Rotational levels of ⁶⁹Ga¹⁶O up to J = 80

For the ²Σ⁺ state of ⁶⁹Ga¹⁶O, with electron spin ignored, let ρ = r/(1.721 Å) > 0 be the scaled bond length and z = 1 − 1/ρ. At rotational quantum number J, in cm⁻¹,

H_J = 0.4384(−d²/dρ² + J(J + 1)/ρ²) + V, V = 293600z² − 484000z³ + 29000z⁴ + 303000z⁵ + 3900000z⁶.

The constant B = 0.4384 belongs to the reduced mass 12.982 u. V was fitted to B3LYP/def2-TZVPP energies from 1.52 to 2.10 Å (rms error 2 cm⁻¹ about its unrounded minimum) and made to keep a single well outside that range; the rounded numbers define H_J.

Bound the lowest eigenvalue E(J) for J ≤ 80, and the rotational constant B₀ = 0.4384⟨1/ρ²⟩ of the J = 0 state. All claims are about this model, not about experiment.

Bounds, including the coefficients of linear ones, the range of B₀'s percentage change and any figure marked "at least", are rounded outwards (lower ones down, upper ones up). Gaps and percentages come from the printed numbers.

By Sturm's theorem V ≥ 191100(z − 0.0004)² − 0.09 for all z < 1. The right side is Kratzer's potential, 191100/ρ² − 382047.1/ρ + 190947.1. Its 1/ρ² term joins the centrifugal one, leaving a Coulomb problem at any J. With g = 191100/0.4384 = 435903.285 and n = ½ + √(g + (J + ½)²),

E(J) ≥ 191100·0.9996²·(1 − g/n²) − 0.09.

At J = 0, n = 660.729910 and E ≥ 288.9; at J = 80, n = 665.619188 and E ≥ 3079.5. The curve 190000z², also under V and with its own g = 433394.161, gives a lower bound β on the next level when n is raised by 1.

Trial functions ρ^p exp(−bρ) have rational moments. For J = 0 take p = 817.2 and b = 815, so that (1634.4 − k)⟨zᵏ⁺¹⟩ = (4.4 − 2k)⟨zᵏ⟩ + k⟨zᵏ⁻¹⟩ and ⟨z⟩ = 0.00269, ⟨z²⟩ = 0.000616176, ⟨z³⟩ = 3.449×10⁻⁶, ⟨z⁴⟩ = 1.13×10⁻⁶, ⟨z⁵⟩ = 5.97×10⁻⁹ and ⟨z⁶⟩ = 3.45×10⁻⁹. The kinetic energy is 0.4384·815²/1633.4 = 178.276 and ⟨V⟩ = 180.909 − 1.669 + 0.033 + 0.002 + 0.013. The sum ε, rounded up below, is an upper bound, and with the variance σ² Temple's lower bound is ε − σ²/(β − ε).

J | Kratzer's bound | p | b | ε | σ² | β | Temple's bound
0 | 288.9 | 817.2 | 815 | 357.57 | 321 | 862.9 | 356.92
20 | 472.2 | 815.75 | 813 | 540.69 | 321 | 1045.6 | 540.04
40 | 1002.9 | 814.2 | 810 | 1071.28 | 318 | 1574.3 | 1070.64
60 | 1875.2 | 806.7 | 800 | 1945.49 | 322 | 2443.2 | 1944.83
80 | 3079.5 | 800.1 | 790 | 3156.83 | 319 | 3642.9 | 3156.17

At J = 80 the gap between the bounds, relative to the rotational energy 2799, is 2.8% with Kratzer's curve (200 ms) and 0.024% with Temple's (70 ms, given β). Mixing in the powers ρ^(p−2) to ρ^(p+2) gives [3156.67465, 3156.67559], or 3.4×10⁻⁵% (4 ms, given β, p and b), and with ρ^(p−4) to ρ^(p+4) the gap is 7.1×10⁻⁸% (6 ms). Those nine functions give 357.414842 ≤ E(0) ≤ 357.414844, 540.532593 ≤ E(20) ≤ 540.532595, 1071.128618 ≤ E(40) ≤ 1071.128620, 1945.331088 ≤ E(60) ≤ 1945.331090 and 3156.675478 ≤ E(80) ≤ 3156.675480.

H_J is linear in λ = J(J + 1), so E is a minimum of linear functions and concave in λ. It lies above the chord from λ = 0 to 6480, and below the line given by the J = 0 trial function, whose ⟨1/ρ²⟩ is 1630²/(1634.4·1633.4). For all 81 values of J at once,

357.414 + 0.431984λ ≤ E(J) ≤ 357.57 + 0.43631λ.

At J = 40 (λ = 1640) this reads 1065.86776 ≤ E ≤ 1073.1184. The chord loses 5.3 there, against 68 for Kratzer's curve.

B₀ is the slope at λ = 0, so it lies between the slopes of the chords on either side. The operator is just as well defined for the unphysical λ = ±¼. Thirteen functions give E ≥ 357.305775346 at λ = −¼, E ≤ 357.414843075 at 0 and E ≥ 357.523910719 at ¼, so 0.43627057 ≤ B₀ ≤ 0.43627092. Zero-point motion thus changes the rotational constant of ⁶⁹Ga¹⁶O by −0.4858% to −0.4856%. Dunham's first-order estimate, with ω = 2√(0.4384·293600) and a₁ = −484000/293600 − 2, is B + 3B²(1 + a₁)/ω = 0.436271767, too high by at least 8.4×10⁻⁷.

Concavity also makes the rigid rotor E(0) + B₀λ an upper bound. Its certified excess, beside the usual centrifugal estimate (0.4384²/293600)λ², is:

J | excess | estimate
20 | [0.11588, 0.11604] | 0.115474
40 | [1.76995, 1.77054] | 1.76065
60 | [8.8340, 8.8354] | 8.7689
80 | [27.7726, 27.7750] | 27.487

At J = 80 the estimate is too low by at least 0.28.

Gaps and ratios use the printed bounds unless stated. Intermediate decimals and uncertified values are each rounded from full precision.